Certified bond orders and charges of a six-site cluster with 11 bonds in the Hubbard model

The six sites have one orbital each, and the 11 bonds are 1–2–3–4–5–6, 1–5, 1–6, 2–5, 2–6, 3–5 and 4–6. The Hamiltonian is H = −t Σ hᵢⱼ + U Σ nᵢ↑nᵢ↓, where hᵢⱼ = Σσ (c†ᵢσ cⱼσ + h.c.) hops along a bond. Here t = 1 and U = 8, so energies are in units of t.

Consider the lowest state of this finite lattice model with four electrons and total spin S = Sᶻ = 0, or the equal mixture if there are several. We bound its expectation values of 12 local operators X, such as h₁₂, n₃, n₂↑n₂↓ and S₃·S₄. A bond's order is ⟨hᵢⱼ⟩/2.

Bounds are rounded outwards (lower ones down, upper ones up, after a tiny safety margin that can shift even round values). Ratios and percentages come from the printed numbers.

The one-electron levels are −3.778, −0.711, 0, 1, 1.489 and 2, so four free electrons close a shell below a gap of 0.711. Site by site, the frontier orbitals are (0.55, 0.24, −0.54, −0.54, −0.08, 0.24) at −0.711 and (0, 0.50, 0.50, −0.50, 0, −0.50) at 0. A numerical eigenvector of spin 0 over 225 determinants shows that the lowest singlet has ⟨H⟩ ≤ −6.4061, against −5.3128 for the best determinant found, a correlation energy of 1.0933. So that singlet's ⟨X⟩ lies between the least and greatest values over all moments that obey its ceiling on ⟨H⟩, make ⟨A†B⟩ a positive semidefinite matrix, and have ⟨A†Z⟩ = 0 for Z = Σnᵢ − 4 and the total Sᶻ and S⁺. Operators that lead to an impossible sector are set to annihilate the state. They are also invariant under spin rotations and the symmetry (2↔6, 3↔4). A and B run over 1, cᵢσ, nᵢ, nᵢ↑nᵢ↓, cᵢ↑cᵢ↓ and the spins Sᵢ and the families below, together with adjoints, spin-rotated images and i ↔ j.

level | added | moments | ⟨H⟩ ≥ | room under the ceiling | room/correlation energy | seconds for all X
1 | nᵢ↓cᵢ↑ on the 6 sites | 94 | −7.3243 | 0.9182 | 84% | 0.8
2 | Sᶻᵢcⱼ↑ + S⁻ᵢcⱼ↓ on the 11 bonds; Sᶻᵢcₖ↑ + S⁻ᵢcₖ↓ on the 4 pairs i, k two bonds apart | 342 | −6.5254 | 0.1193 | 11% | 3.3
3 | c†c and cc on all 15 pairs (the D, Q and G conditions); nᵢcⱼ↑ on the 11 bonds; three-site density matrices, ρ ⪰ 0 on the 17 connected triples; Sᶻᵢ(nⱼ↓ − ½)cⱼ↑ + S⁻ᵢ(nⱼ↑ − ½)cⱼ↓ on the 11 bonds | 1291 | −6.4195 | 0.0134 | 1.2% | 170
4 | stationarity conditions, ⟨[H, A†B]⟩ = 0, true of any eigenstate, for A and B of the form cᵢ↑ or nᵢ↓cᵢ↑ | 1293 | −6.4191 | 0.0130 | 1.2% | 180

Each end of each interval on ⟨X⟩ has its own verified certificate.

X | free electrons | level 1 | level 2 | level 3 | level 4 | symmetry-averaged trial state
h₁₂ | 1.154 | [0.17, 1.28] | [0.69, 1.09] | [0.864, 0.990] | [0.906, 0.947] | 0.936
h₁₅ | 0.565 | [−0.43, 1.33] | [0.18, 0.84] | [0.420, 0.640] | [0.494, 0.567] | 0.529
h₂₃ | 0.084 | [−0.11, 1.31] | [0.00, 0.66] | [0.105, 0.278] | [0.136, 0.244] | 0.170
h₂₅ | 0.809 | [0.03, 1.18] | [0.49, 0.95] | [0.659, 0.818] | [0.713, 0.764] | 0.743
h₂₆ | 0.981 | [−0.58, 1.44] | [0.34, 1.10] | [0.811, 0.987] | [0.846, 0.952] | 0.919
h₁₂ − h₂₃ | 1.070 | [−1.02, 1.21] | [0.11, 1.01] | [0.612, 0.861] | [0.668, 0.807] | 0.766
n₃ | 0.810 | [0.39, 1.02] | [0.68, 0.92] | [0.7931, 0.8679] | [0.8172, 0.8431] | 0.8363
n₅ | 0.526 | [0.14, 1.04] | [0.37, 0.71] | [0.4793, 0.5879] | [0.5241, 0.5455] | 0.5330
n₂↑n₂↓ | 0.060 | [−0.001, 0.091] | [0.005, 0.043] | [0.0146, 0.0277] | [0.0195, 0.0220] | 0.0207
n₅↑n₅↓ | 0.069 | [−0.001, 0.165] | [0.002, 0.060] | [0.0151, 0.0349] | [0.0232, 0.0261] | 0.0242
S₁·S₅ | −0.030 | [−0.64, 0.64] | [−0.17, 0.07] | [−0.059, 0.000] | [−0.048, −0.010] | −0.025
S₃·S₄ | −0.246 | [−0.73, 0.73] | [−0.59, −0.21] | [−0.505, −0.397] | [−0.472, −0.425] | −0.457

Level 2 proves that ⟨h₁₂⟩ > ⟨h₂₃⟩ and that the interaction lowers ⟨n₂↑n₂↓⟩. Level 3 proves that the interaction lowers ⟨S₃·S₄⟩. Subtracting level 4's intervals of h₁₂ and h₂₃ would give [0.662, 0.811], 1.07 times as wide as bounding the difference itself. Stationarity narrows the intervals by 36% for S₁·S₅ up to 85% for n₅↑n₅↓.

A worse trial state raises the ceiling. At level 3 the interval for h₂₃ then grows like this:

ceiling raised by | room | interval | width/√room
0 | 0.0134 | [0.105, 0.278] | 1.5
0.01 | 0.0234 | [0.080, 0.308] | 1.5
0.04 | 0.0534 | [0.028, 0.373] | 1.5
0.2 | 0.2134 | [−0.116, 0.582] | 1.5

From the first row to the third, the width goes as the room to the power 0.50, near the ½ expected if the least energy at fixed ⟨X⟩ is quadratic in ⟨X⟩.